Band minimum with Rashba spin–orbit coupling and a Zeeman term, in a hexagonal lattice with plane group p31m

A spin-½ particle in the infinite plane has H = p² + 0.6 p₁σy − 0.6 p₂σx + 0.2 σz + V, where p₁ and p₂ are the components of −i∇ along ∇x and across it (on the side of ∇y), and

V = −0.2 C₁ − 0.2 C₂ + 0.3 C₃
C₁ = cos(2x − y) + cos(x − 2y) + cos(x + y)
C₂ = sin(2x − y) − sin(x − 2y) − sin(x + y)
C₃ = cos 2x + cos 2y + cos(2x − 2y)

The coordinates are the phases bᵢ·r of the cell's reciprocal basis, so ∇² = ∂x² + ∂x∂y + ∂y², with energies in units of ħ²b₁²/2m. Reciprocal vectors G = (h, j) have integer entries, and |G|² = h² + hj + j². Bound its least energy E₁ over all Bloch vectors.

Bounds are rounded outwards (lower ones down, upper ones up), and squared distances are rounded up. Percentages come from the printed numbers.

Term by term V ≥ −(0.2×3 + 0.2×3 + 0.3×3) = −2.1, and subdividing the cell proves V ≥ v = −1.06. First bound E₀, the least energy of p² + V, whose eigenfunction is positive and so fully symmetric.

function | t = p² | mean square
f₁ = 1 | 0 | 1
f₂ = cos x + cos y + cos(x − y) | 1 | 3/2
f₃ = cos(2x − y) + cos(x − 2y) + cos(x + y) | 3 | 3/2
f₄ = sin(2x − y) − sin(x − 2y) − sin(x + y) | 3 | 3/2
f₅ = cos 2x + cos 2y + cos(2x − 2y) | 4 | 3/2
f₆ = cos(3x − 2y) + cos(3x − y) + cos(2x − 3y) + cos(2x + y) + cos(x − 3y) + cos(x + 2y) | 7 | 3
f₇ = sin(3x − 2y) + sin(3x − y) − sin(2x − 3y) − sin(2x + y) − sin(x − 3y) − sin(x + 2y) | 7 | 3
f₈ = cos(4x − 2y) + cos(2x − 4y) + cos(2x + 2y) | 12 | 3/2
f₉ = cos(4x − 3y) + cos(4x − y) + cos(3x − 4y) + cos(3x + y) + cos(x − 4y) + cos(x + 3y) | 13 | 3
f₁₀ = sin(4x − 3y) + sin(4x − y) − sin(3x − 4y) − sin(3x + y) − sin(x − 4y) − sin(x + 3y) | 13 | 3
f₁₁ = cos 4x + cos 4y + cos(4x − 4y) | 16 | 3/2

C₁f₁ = f₃
C₂f₁ = f₄
C₃f₁ = f₅
Vf₁ = −0.2 f₃ − 0.2 f₄ + 0.3 f₅
C₁f₅ = f₂ + (1/2) f₆ + (1/2) f₉
C₂f₅ = −(1/2) f₇ + (1/2) f₁₀
C₃f₅ = (3/2) f₁ + f₅ + f₈ + (1/2) f₁₁
Vf₅ = 0.45 f₁ − 0.2 f₂ + 0.3 f₅ − 0.1 f₆ + 0.1 f₇ + 0.3 f₈ − 0.1 f₉ − 0.1 f₁₀ + 0.15 f₁₁

Orthogonal to f₁ and f₅, p² + V ≥ t + v ≥ 1 − 1.06 = −0.06. So E = −0.1 is a lower bound if the Schur complement of p² + V − E on f₁ and f₅ is nonnegative. Each other function lowers that by at most the product of its couplings over t + v − E, which leaves [[a, b], [b, c]], with
a = 0.1 − 0.12/2.04 ≥ 0.0411
c = 6.6 − 0.06/0.04 − 0.06/6.04 − 0.135/11.04 − 0.06/12.04 − 0.03375/15.04 ≥ 5.0706
b = 0.45
As a > 0 and ac ≥ b², E₀ ≥ −0.1. From above, f₁ + u f₅ has energy (0.9 u + 6.45 u²)/(1 + 1.5 u²), and u = −0.069 gives E₀ ≤ −0.031. More functions give −0.0701 ≤ E₀ ≤ −0.0700.

Without V the least energy is min [p² − √(0.36 p² + 0.04)] = −0.2, so E₁ ≥ −1.260. Multiplying the minimizing spinor plane wave by that eigenfunction gives E₁ ≤ E₀ − 0.2 ≤ −0.270. Completing squares, H = (p₁ + 0.3σy)² + (p₂ − 0.3σx)² − 0.18 + 0.2σz + V. A gauge field, even a matrix one, can't bring the kinetic energy below that of the spinor's modulus, so this diamagnetic inequality gives E₁ ≥ E₀ − 0.18 − 0.2 ≥ −0.451. Or give a share s of p² to the spin terms and the rest to V, and add the two parts' least energies. These rows include the best of s = 0.1, 0.2, …, 0.9:

s | spin part ≥ | lattice part ≥ | E₁ ≥
0.3 | −0.334 | −0.099 | −0.433
0.5 | −0.236 | −0.138 | −0.374
0.7 | −0.207 | −0.228 | −0.435

V's symmetries, with the spin turned to match and time reversed for each reflection, leave 1/6 of the zone, a quadrilateral with corners Γ = (0, 0), M = (1/2, 0), M′ = (0, 1/2) and K = (1/3, 1/3). Keep 146 spinor waves, and use H ≥ p² − 0.6 |p| − 1.26 on the rest, with |p| ≥ |G| − max |k|, in a Schur complement at energy 0.4, to get a lower matrix. Cut the domain into cells, and let μ be the lower matrix's least eigenvalue at k, which is at most the lowest band there. For any point c, μ − |k − c|² is concave in k, so its least value at the corners bounds the whole cell. With rounded entries, eight triangles give E₁ ≥ −0.288:

corners | μ there | c | squared distance to c | least difference
Γ, (0, 1/4), (1/12, 1/12) | −0.278, −0.265, −0.275 | (0, 0.1) | 0.010, 0.023, 0.006 | −0.288
Γ, (1/4, 0), (1/12, 1/12) | −0.278, −0.265, −0.275 | (0.1, 0) | 0.010, 0.023, 0.006 | −0.288
(0, 1/4), M′, (1/6, 1/6) | −0.265, −0.202, −0.259 | (0.06, 0.22) | 0.003, 0.066, 0.009 | −0.268
(1/12, 1/12), (0, 1/4), (1/6, 1/6) | −0.275, −0.265, −0.259 | (0.06, 0.13) | 0.002, 0.011, 0.017 | −0.277
(1/12, 1/12), (1/4, 0), (1/6, 1/6) | −0.275, −0.265, −0.259 | (0.13, 0.06) | 0.002, 0.011, 0.017 | −0.277
(1/6, 1/6), M′, K | −0.259, −0.202, −0.165 | (0.14, 0.22) | 0.003, 0.059, 0.073 | −0.262
(1/6, 1/6), M, K | −0.259, −0.202, −0.165 | (0.22, 0.14) | 0.003, 0.059, 0.073 | −0.262
(1/4, 0), M, (1/6, 1/6) | −0.265, −0.202, −0.259 | (0.22, 0.06) | 0.003, 0.066, 0.009 | −0.268

Ritz's value at Γ gives E₁ ≤ −0.277518. The slack is the distance to the best upper bound, as a share of E₀ − E₁ ≈ 0.208. Now bisect the worst cell repeatedly, each half keeping its parent's bound if that is better. Here the corner values and distances aren't rounded.

method | E₁ ≥ | slack | time
diamagnetic | −0.451 | 83% | –
sharing, s = 0.5 | −0.374 | 46% | –
two triangles | −0.315 | 18% | 43 ms
eight triangles | −0.2875 | 4.8% | 0.3 s
30 triangles | −0.277559 | 0.020% | 1.1 s

So −0.277559 ≤ E₁ ≤ −0.277518. The spin terms gain between 1.03 and 1.04 times what they do without V. At other couplings:

spin–orbit terms times | E₀ − E₁ | without V | a near-best k
0.5 | [0.201, 0.202] | 0.200 | (0, 0)
1 | [0.207, 0.208] | 0.200 | (0, 0)
1.5 | [0.267, 0.268] | 0.252 | (0, 0.41)